Quantum free energy of a well with threefold symmetry at T = 1/2

With ħ and Boltzmann's constant 1, H = (p_x² + p_y²)/2 + V on the whole plane, and V = x² + y² + (1/2)(x² − y² + x)² + (1/2)(2xy − y)² + (1/4)(x² + y²)². Bound F = −T ln Z, where Z = tr e^(−H/T).

Bounds are rounded outwards (lower ones down, upper ones up), and the gaps between them come from the printed numbers, unless stated otherwise.

Expanded, V = (3/4)x⁴ + (3/2)x²y² + (3/4)y⁴ + x³ − 3xy² + (3/2)x² + (3/2)y².

Take a Gaussian state centred at 0 with covariances [2/9, 0; 0, 2/9] in position and [7/6, 0; 0, 7/6] in momentum. By Wick, ⟨x⁴⟩ = 4/27, ⟨x²y²⟩ = 4/81, ⟨y⁴⟩ = 4/27, ⟨x³⟩ = 0, ⟨xy²⟩ = 0, ⟨x²⟩ = 2/9 and ⟨y²⟩ = 2/9, so ⟨H⟩ = 7/6 + 1/9 + 2/27 + 1/9 + 1/3 + 1/3 = 115/54. The covariances' product has eigenvalues (n + ½)² = 7/27, 7/27, and those Bose occupations give the entropy S = Σ[(n + 1)ln(n + 1) − n ln n] ≈ 0.1045. Any state has ⟨H⟩ − TS ≥ F (Gibbs–Bogoliubov), so F ≤ 2.0774.

Oscillator states |n,m⟩ of frequencies 7/3 and 7/3 have ⟨H⟩ = (81/392)n² + (27/98)nm + (81/392)m² + (2533/1176)n + (2533/1176)m + 613/294, whose lowest values are 2.085, 4.446, 4.446, 7.082, 7.219, 7.219. By Peierls's inequality their Boltzmann factors sum to at most Z, so all those with n, m ≤ 17 together give F ≤ 2.0762.

From below, V = (4/3)x² + (4/3)y² − 1/9 + P with P = (1/2)(x² − y² + x)² + (1/2)(2xy − y)² + (1/4)(x² + y² − 2/3)² ≥ 0. Dropping P lowers every level, and leaves a harmonic well with floor −1/9 and ω² = 8/3, 8/3. The floor plus Σ T ln(2 sinh(ω/2T)), about −0.1111 + 0.7970 + 0.7970, gives F ≥ 1.4829.

Golden–Thompson, tr e^(A+B) ≤ tr e^A e^B, puts F above its classical value: Z ≤ (T/2π) ∫e^(−V/T). The first factor is 0.07958, and interval arithmetic puts the integral at most 0.9059, so F ≥ 1.3149.

Jensen's inequality for paths about their centroid (Feynman–Hibbs) smears V with variance 1/(12T) = 1/6 into (3/4)x⁴ + (3/2)x²y² + (3/4)y⁴ + x³ − 3xy² + (5/2)x² + (5/2)y² + 2/3. The same formula then bounds Z from below, with an integral of at least 0.1543, so F ≤ 2.2000.

Another split, picked for its gap in a larger basis, is V = 3x² + 3y² − 4 + P with P = (1/2)(x² − y² + x)² + (1/2)(2xy − y)² + (1/4)(x² + y² − 4)². Now keep P, and let Π project on the harmonic well's states of few quanta. The levels of ΠHΠ bound F from above. Replacing P by the smaller PΠ(ΠPΠ)⁻¹ΠP (Bazley–Fox) bounds it from below, and changes only finitely many harmonic levels, so the rest sum exactly. Gaps are relative to the estimated mean energy above V's minimum, Δ ≈ 2.10.
quanta | states | F ≥ | F ≤ | gap/Δ | time
1 | 3 | 1.891 | 2.078 | 8.9% | <0.01 s
2 | 6 | 2.001 | 2.074 | 3.5% | <0.01 s
4 | 15 | 2.0358 | 2.0385 | 0.13% | <0.01 s
6 | 28 | 2.03694 | 2.03720 | 0.012% | <0.01 s
8 | 45 | 2.036993 | 2.037039 | 0.0022% | <0.01 s
12 | 91 | 2.0370076 | 2.0370081 | 2.4×10⁻⁵% | 0.02 s
With 15 states the first levels lie in [2.048, 2.051], [4.23, 4.27], [4.23, 4.27], [6.59, 6.70], [6.71, 6.91], [6.71, 6.91]. With the first split, 45 states would leave an unrounded gap of 0.033% of Δ.

These are the bounds on F over a range of temperatures, with each simple method's parameters chosen anew.
T | harmonic: F ≥ | classical: F ≥ | 91 states | Gaussian: F ≤ | Peierls: F ≤ | Hibbs: F ≤
1 | 1.092 | 1.359 | [1.824, 1.825] | 1.897 | 1.894 | 1.859
1/2 | 1.482 | 1.314 | [2.037, 2.038] | 2.078 | 2.077 | 2.200
1/4 | 1.521 | 0.986 | [2.049, 2.050] | 2.087 | 2.085 | 2.852
1/8 | 1.521 | 0.661 | [2.049, 2.050] | 2.087 | 2.086 | 5.487